Bounds on BHe₂⁷⁺ (equilateral triangle, R = 1.5 bohr) carried over from other molecules

Two electrons move in the continuum around fixed nuclei: B, He(1) and He(2) form an equilateral triangle of side R, where R = 1.5. In atomic units Ĥ = h₁ + h₂ + 1/r₁₂, with h = −∇²/2 − 5/r_B − 2/r_He(1) − 2/r_He(2). Energies omit the nuclear repulsion, 4/1.5 + 2·10/1.5 = 16. The point group is C2v, with B at (0, 0, 0.58), He(1) at (0, 0.75, −0.72) and He(2) at (0, −0.75, −0.72). How well do certified results for other charges and sizes bound the energy E of its lowest singlet and triplet, with no new integral?

Bounds are rounded outwards (lower ones down, upper ones up), with L/κ and its weighted sum rounded down and the cost of missing charge up. Percentages come from the printed numbers.

Let another molecule have the certified lower bound L, and fit on some of these centres when enlarged κ times. Scaling gives κT − ΣZ/r + 1/r₁₂ ≥ L/κ with its charges Z, where T is the kinetic energy. Averaging over equivalent placings shares those charges out. From a library of solved molecules of comparable charge and size, a linear program picks some, with weights w that use no more repulsion than Ĥ has (Σw ≤ 1), and leave a share t = 1 − Σwκ ≥ 0 of T. If charges totalling z are missing once w is rounded down, they and tT are bounded like a hydrogenic atom, which costs z²/t for singlets and 5z²/(8t) for triplets. Then E is at least Σ wL/κ less that cost. Each row names a molecule, its charges and the centres that it is put on, and κ is the first two centres' distance here over that in the molecule (rounded up if irrational). The linear program is run with molecules of up to two and then three centres, and a run is left out if it closes under a tenth of the remaining gap to the direct upper bound below.

singlets of diatomics | L | κ | Z at B | Z at He(1) | L/κ | w
BBe⁷⁺ (5, 4) on B, He(1) | −27.413 | 1.5/1.5 = 1 | 5 | 2 | −27.413 | 1
weighted sum |  | 1 | 5 | 2 | −27.4130 | 1

No charge is missing, so E ≥ −27.4130. From above, the library's best singlet trial function for this shape, that of BeHeH⁵⁺ (4, 2, 1) on B, He(1), He(2), with κ = 0.75, has T ≤ 13.612, 1/r₁₂ ≤ 2.185 and Σ1/r ≥ 7.359 at B, 1.010 at He(1) and 1.007 at He(2), so E ≤ 13.612/0.75² + (2.185 − 5·7.359 − 2·1.010 − 2·1.007)/0.75 ≤ −27.326.

triplets of diatomics | L | κ | Z at B | Z at He(1) | L/κ | w
BBe⁷⁺ (5, 4) on B, He(1) | −25.865 | 1.5/1.5 = 1 | 5 | 2 | −25.865 | 1
weighted sum |  | 1 | 5 | 2 | −25.8650 | 1

No charge is missing, so E ≥ −25.8650.

triplets of up to three centres | L | κ | Z at B | Z at He(1) | L/κ | w
FBe¹¹⁺ (9, 4) on B, He(1) | −61.077 | 1.5/1 = 1.5 | 9 | 2 | −40.718 | 0.073
BeHeH⁵⁺ (4, 2, 1) on B, He(1), He(2) | −13.589 | 1.5/2 = 0.75 | 4 | 1.5 | −18.119 | 0.793
B₃¹³⁺ (5, 5, 5) on B, He(1), He(2) | −44.750 | 1.5/1 = 1.5 | 5 | 5 | −29.834 | 0.132
weighted sum |  | 0.90225 | 4.489 | 1.9955 | −21.2789 | 0.998

With z = 0.511 + 2·0.0045 and t = 0.09775, E ≥ −21.2789 − 1.7290 = −23.0079. From above, the library's best triplet trial function for this shape, that of LiH₂³⁺ (3, 1, 1) on B, He(1), He(2), with κ = 0.6, has T ≤ 5.276, 1/r₁₂ ≤ 0.482 and Σ1/r ≥ 3.521 at B and 1.169 at He(1)/He(2), so E ≤ 5.276/0.6² + (0.482 − 5·3.521 − 4·1.169)/0.6 ≤ −21.676.

Solving this system directly shows the losses. In brackets is each bound's distance from the direct upper bound, relative to the ionization energy (the ion's ground energy, from a separate trial function, less this level's upper bound: −15.176 + 27.390 = 12.214 for ¹A₁, −15.176 + 21.717 = 6.541 for ³A₁):

spin | direct enclosure | direct, without electron repulsion | carried lower bounds | carried upper bound
singlet | [−27.3905711, −27.3905494] | −30.370 (24%) | −27.4130 (0.18%) | −27.326 (0.53%)
triplet | [−21.717573, −21.717445] | −22.584 (13%) | −25.8650 (63%), −23.0079 (20%) | −21.676 (0.63%)

The carried bounds alone put the triplet at least 4.3181 above the singlet.